Electrons at fillings 1/5, 3/8 and 4/7 of the n = 2 Landau level, near a stronger dielectric

Spin-polarized electrons on the infinite plane are confined to the n = 2 Landau level, with ν particles per flux quantum. Lengths are in magnetic lengths ℓ, and energies in e²/ℓ. A half-space with 3 times the host's permittivity begins at distance 0.6, which gives each unit charge an image −0.5. The pair potential is v(r) = 1/r − 0.5/√(r² + 1.44), with transform v̂(k) = 2π(1 − 0.5 exp(−1.2k))/k. The level's form factor is F = 1 − x + (1/8)x², with x = k². We bound ε, the least interaction energy per particle less the uniform mean field, in this projected model.

Bounds are rounded outwards: lower ones and their terms down, and upper ones (the trial states' energies) up. Gaps and percentages come from the printed numbers.

The guiding centres Rⱼ have a structure factor s = ⟨|Σⱼ exp(ik·Rⱼ)|²⟩/N ≥ 0, averaged over angles and without the mean density's peak. Write x = k² and [f] = ∫s f exp(−x/2) dx. A particle has on average aₘ = 2ν − 2(−1)ᵐ + [Lₘ] ≥ 0 partners of relative angular momentum m, with Laguerre's Lₘ(x). The statistics make aₘ = 0 for even m. Pairs of holes can't be negative in number either, so aₘ ≥ 8 − 4/ν for odd m. With U = (1 − x + (1/8)x²)² v̂/(4π), ε = ε₀ + [U]/2, where ε₀ = −½∫U exp(−x/2) dx = −0.30582, rounded down. Since s ≥ 0, any W ≤ U has [W] ≤ [U]. A certificate is a W whose moment the constraints bound from below. Interval arithmetic proves each inequality for all x > 0.

Those are the pair constraints. For three-fermion operators O, ⟨O†O + OO†⟩ ≥ 0 gives matrix conditions on the same unknowns. T2 is for a pair with odd m and a hole with angular momentum j about it, up to some m + j. Its diagonal is aₘ/4 + [ψ] ≥ 1, where ψ = 2(i!/(i + l)!) xˡ Lᵢ⁽ˡ⁾(x)² exp(−x/2), i = min(m, j) and l = |m − j|. T1 is for three particles, up to some total angular momentum, and starts with 3a₁ + a₃ ≥ 16 − 16/(3ν).

ν = 1/5. Use T2 for m = 3 and j = 2, with ψ = (2/3)x(3 − 3x + (1/2)x²)² exp(−x/2). The optimum with pair constraints alone violates it, with a₃/4 + [ψ] = 0.983.
W = 0.0824L₀ + 0.0401L₂ + 0.02235L₃ + 0.0661L₄ + 0.0108L₅ + 0.0194ψ = 0.22175 − 0.46565x + 0.61175x²/2 − 0.39475x³/6 + 0.1201x⁴/24 − 0.0108x⁵/120 + 0.0194ψ ≤ U

x | 0.5 | 1.2 | 2 | 4 | 6.6 | 10 | 15
U | 0.1569 | 0.0002 | 0.0803 | 0.2387 | 0.0046 | 1.915 | 25.63
W | 0.0708 | 0.00002 | 0.0743 | 0.2384 | 0.0038 | 1.864 | 25.54

So [W] = 0.3303 − 0.4435ν + 0.0175a₃ + 0.0108a₅ + 0.0194(a₃/4 + [ψ] − 1), and ε ≥ −0.30582 + 0.12080 = −0.18502.

ν = 3/8. Use T2 for m = 1 and j = 1, with ψ = 2(1 − x)² exp(−x/2). The optimum with pair constraints alone violates it, with a₁/4 + [ψ] = 0.823.
W = 0.053L₀ + 0.013375L₁ + 0.0323L₂ + 0.0538L₄ + 0.0071L₅ + 0.0535ψ = 0.159575 − 0.328675x + 0.4261x²/2 − 0.2862x³/6 + 0.0893x⁴/24 − 0.0071x⁵/120 + 0.0535ψ ≤ U

x | 0.5 | 1.3 | 2 | 4 | 5.8 | 10 | 14.6
U | 0.1569 | 0.0030 | 0.0803 | 0.2387 | 0.0715 | 1.915 | 22.15
W | 0.0636 | 0.0030 | 0.0698 | 0.2231 | 0.0714 | 1.828 | 22.15

So [W] = 0.29075 − 0.31915ν + 0.0071a₅ + 0.0535(a₁/4 + [ψ] − 1), and ε ≥ −0.30582 + 0.08553 = −0.22029.

ν = 4/7. Use T2 for m = 1 and j = 1, with ψ = 2(1 − x)² exp(−x/2). The optimum with pair constraints alone violates it, with a₁/4 + [ψ] = 0.816.
W = 0.0527L₀ + 0.01325L₁ + 0.0321L₂ + 0.0536L₄ + 0.007L₅ + 0.053ψ = 0.15865 − 0.32685x + 0.4237x²/2 − 0.2844x³/6 + 0.0886x⁴/24 − 0.007x⁵/120 + 0.053ψ ≤ U

x | 0.5 | 1.3 | 2 | 4 | 5.9 | 10 | 15
U | 0.1569 | 0.0030 | 0.0803 | 0.2387 | 0.0603 | 1.915 | 25.63
W | 0.0631 | 0.0029 | 0.0693 | 0.2217 | 0.0593 | 1.816 | 25.55

So [W] ≥ 0.11498 + 0.007(a₅ − 1) + 0.053(a₁/4 + [ψ] − 1), and ε ≥ −0.30582 + 0.05749 = −0.24833.

Upper bounds come from Hartree–Fock states. Uniform occupation gives νε₀, and each density wave adds its direct energy less its exchange.

State | ν = 1/5 | ν = 3/8 | ν = 4/7
uniform occupation | −0.0611 | −0.1146 | −0.1747
stripes | −0.1501 (period 6.1) | −0.1944 (period 6.2) | −0.2305 (period 6.2)
triangular Wigner crystal | −0.1625 | −0.1762 | −0.2163 (of holes)
triangular crystal of 2-particle bubbles | −0.1571 | −0.1962 | −0.2276 (of holes)
triangular crystal of 3-particle bubbles | −0.1221 | −0.1976 | −0.2318 (of holes)
triangular crystal of 4-particle bubbles | – | −0.1857 | −0.2272 (of holes)

Optimized lower bounds follow, first from the pair constraints up to a given m, and last with one group of them left out.

Constraints | ν = 1/5 | ν = 3/8 | ν = 4/7 | Time
s ≥ 0 alone | −0.3059 | −0.3059 | −0.3059 | –
m ≤ 1 | −0.3059 | −0.3059 | −0.3059 | 0.1 s
m ≤ 3 | −0.3059 | −0.3059 | −0.3059 | 0.2 s
m ≤ 5 | −0.1889 | −0.2252 | −0.2522 | 0.07 s
m ≤ 7 | −0.1818 | −0.2242 | −0.2522 | 0.07 s
m ≤ 11 | −0.1816 | −0.2236 | −0.2519 | 0.1 s
m ≤ 15 | −0.1816 | −0.2235 | −0.2518 | 0.2 s
m ≤ 19 | −0.1815 | −0.2235 | −0.2518 | 0.2 s
pairs and T1 to 15 | −0.1815 | −0.2212 | −0.2460 | 0.3 s
pairs and T2 to 4 | −0.1815 | −0.2188 | −0.2473 | 0.2 s
pairs and T2 to 10 | −0.1806 | −0.2164 | −0.2450 | 0.7 s
pairs and T1 to 15 and T2 to 16 | −0.1799 | −0.2137 | −0.2426 | 1.0 s
m ≤ 19 without the statistics' zeros | −0.1815 | −0.2239 | −0.2520 | –
m ≤ 19 without aₘ ≥ 0 | −0.2071 | −0.2287 | −0.2518 | –
m ≤ 19 without hole pairs | – | – | −0.2530 | –

With gaps relative to the best trial state's gain over uniform occupation:
At ν = 1/5, −0.1799 ≤ ε ≤ −0.1625 (17%); T1 and T2 close 8.4% of the gap that pairs leave.
At ν = 3/8, −0.2137 ≤ ε ≤ −0.1976 (19%); T1 and T2 close 38% of the gap that pairs leave.
At ν = 4/7, −0.2426 ≤ ε ≤ −0.2318 (19%); T1 and T2 close 46% of the gap that pairs leave.

The first amplitudes at the relaxations' optima are uncertified, and 0 means under 0.0005.

m | 1 | 3 | 5 | 7
pseudopotential Vₘ | 0.207 | 0.184 | 0.147 | 0.109
ν = 1/5: aₘ with pair constraints | 0.07 | 0 | 0 | 0
with T1 and T2 | 0.15 | 0 | 0 | 0.73
in the best trial state | 0.01 | 0.17 | 0.70 | 1.39
ν = 3/8: aₘ with pair constraints | 1.52 | 0 | 0 | 3.27
with T1 and T2 | 1.37 | 0.46 | 0.34 | 2.78
in the best trial state | 1.52 | 0.75 | 0.79 | 1.30
ν = 4/7: aₘ with pair constraints | 2.42 | 1.11 | 1.00 | 4.76
with T1 and T2 | 2.20 | 1.57 | 1.49 | 3.16
in the best trial state | 2.18 | 1.78 | 1.92 | 2.28